The vertical singlet–triplet gap of germane, by partitioning

Germane, GeH₄, is a regular tetrahedron with twofold axes x, y and z. It has Ge–H = 1.54 Å. Ĥ is the Coulomb Hamiltonian of 8 electrons (28 more are frozen) in 8 orbitals: 4a₁² 4t₂⁶ of Hartree–Fock (RHF) in cc-pVDZ, and the 4 virtual combinations closest to the STO-3G space. Its rounded integrals define a finite-basis problem, not the continuum one. Energies are in mEh, with totals counted from E(RHF) = −2077.643 Eh. The Fock levels are 4a₁ −738 (59% on Ge), 4t₂ −471 (60% on H), 5a₁ 384 (60% on H) and 5t₂ 431 (61% on Ge). Percentages are uncertified weights of orbitals on sets of like atoms and, below, of vectors in excitations i → a of the RHF determinant (only the largest are listed). The active orbitals are then relaxed to minimize the mean energy of the two states below (CASSCF), and keep their names.

Bound G = E(triplet) − E(singlet) between the lowest states of each spin in these orbitals (labels in D₂), from growing sets of perturbatively selected configurations. Bounds are rounded outwards. Widths are taken from the printed bounds; other table entries, intermediate steps and diagnostics use unrounded values.

As an exception, the bounds on G come from the printed bounds on the two energies. The Ritz bound U is rounded up.

Each set starts from the heaviest configuration in its spin's lowest state, as found by an untimed diagonalization. The kept configurations give a Ritz bound U, with residual r. Replacing Ĥ's block among the others by anything smaller gives a lower bound, as a small Schur complement. Two choices are a flat floor q, and a scaled diagonal U + κ(D − U), with D each configuration's mean energy. The best q and κ are found from that whole block, and proved by Cholesky factorizations. For small r, the scaled bound is usually about U − e₂/κ, where e₂ = Σr²/(D − U) is the second-order correction.

The singlet (468 ¹A states) starts from RHF's occupations. Its largest second-order terms are 17.9 (4t₂² → 5t₂²), 8.37 (4t₂² → 5a₁ 5t₂) and 7.05 (4a₁ 4t₂ → 5a₁ 5t₂). With a residual norm of 216.08 and q = 361, the flat bound is 181.50 − √(179.50² + 216.08²) ≈ −99.5.
kept | ms | U | ‖r‖ | q | flat bound | e₂ | κ | scaled bound | state that limits κ
1 | 160 | 2.0 | 216 | 361 | −99.5 | 42.2 | 0.56 | −65.8 | 19% 4t₂ → 5t₂
5 | 140 | −3.0 | 208 | 384 | −94.7 | 38.7 | 0.57 | −65.4 | 31% 4t₂ → 5t₂
16 | 160 | −19.2 | 169 | 386 | −84.8 | 24.9 | 0.61 | −59.5 | 19% 4t₂ → 5t₂
43 | 170 | −40.6 | 56.8 | 1038 | −43.9 | 1.63 | 0.67 | −43.3 | 16% 4t₂⁴ → 5a₁² 5t₂²
100 | 210 | −41.4 | 45.6 | 1077 | −43.4 | 0.988 | 0.69 | −43.0 | 18% 4t₂³ → 5a₁² 5t₂
211 | 440 | −42.31 | 18.5 | 1177 | −42.61 | 0.146 | 0.75 | −42.52 | 17% 4t₂³ → 5t₂³
With 100 kept, the scaled bound is 0.54 under the uncertified −42.465, and the flat one 0.94. Plain U − e₂ is no bound: with 1 kept it gives −40.2, above that −42.465.

The triplet (592 ³B₁ states) starts from 4t₂ → 5t₂. Left outside is a state that is 63% 4t₂ → 5t₂, too low for a useful κ. With a residual norm of 221.56 and q = 308, the flat bound is 350.55 − √(42.55² + 221.56²) ≈ 124.9.
kept | ms | U | ‖r‖ | q | flat bound | e₂ | κ | scaled bound | state that limits κ
1 | 140 | 393.2 | 222 | 308 | 124.9 | – | – | – | 63% 4t₂ → 5t₂
6 | 300 | 331.3 | 208 | 622 | 221.9 | 46.1 | 0.46 | 247.9 | 59% 4t₂² → 5t₂²
16 | 290 | 321.9 | 193 | 637 | 226.4 | 35.7 | 0.50 | 255.9 | 57% 4t₂² → 5t₂²
54 | 280 | 302.5 | 144 | 679 | 251.1 | 17.5 | 0.56 | 271.7 | 23% 4t₂² → 5t₂²
124 | 330 | 288.2 | 84.1 | 813 | 273.7 | 4.73 | 0.67 | 280.7 | 18% 4t₂⁴ → 5a₁² 5t₂²
274 | 660 | 283.47 | 34.6 | 823 | 281.02 | 0.574 | 0.76 | 282.68 | 19% 4t₂⁴ → 5t₂⁴
With 124 kept, the scaled bound is 2.1 under the uncertified 282.848, and the flat one 9.1. Plain U − e₂ is no bound: with 6 kept it gives 285.2, above that 282.848. Ignoring the signs outside the kept 124, as Gershgorin's discs do, would cut κ from 0.67 to 0.03.

Factorizations show that no other symmetry of either spin in this space falls below its bound. Row by row, with the better lower bound, G lies in [122.9, 459.0], [250.9, 396.7], [275.1, 381.4], [312.3, 345.8], [322.1, 331.2] and [324.99, 325.99]. The last is [8.843, 8.871] eV, with a width of 0.31% of the uncertified |G| = 325.3 mEh. In this space the singlet is lower, as row 1 is the first to show.

Varying Ge–H, with new orbitals and about 45% kept:
Ge–H | singlet | energy | triplet | energy | G
1.30 Å | ¹A, 97% RHF's occupations | [71.03, 71.16] | ³A, 94% 4t₂ → 5t₂ | [459.26, 459.90] | [388.10, 388.87]
1.54 Å | ¹A, 96% RHF's occupations | [−42.52, −42.31] | ³B₁, 66% 4t₂ → 5t₂ | [282.68, 283.47] | [324.99, 325.99]
1.80 Å | ¹A, 91% RHF's occupations | [−5.20, −4.29] | ³B₁, 73% 4t₂ → 5a₁ | [219.9, 221.5] | [224.19, 226.70]
2.10 Å | ¹A, 82% RHF's occupations | [104.2, 107.0] | ³B₁, 71% 4t₂ → 5a₁ | [226.4, 229.6] | [119.4, 125.4]
2.50 Å | ¹A, 60% RHF's occupations | [227.9, 237.5] | ³B₁, 59% 4t₂ → 5a₁ | [272.4, 279.3] | [34.9, 51.4]

So G falls at each step from 1.30 Å to 2.50 Å.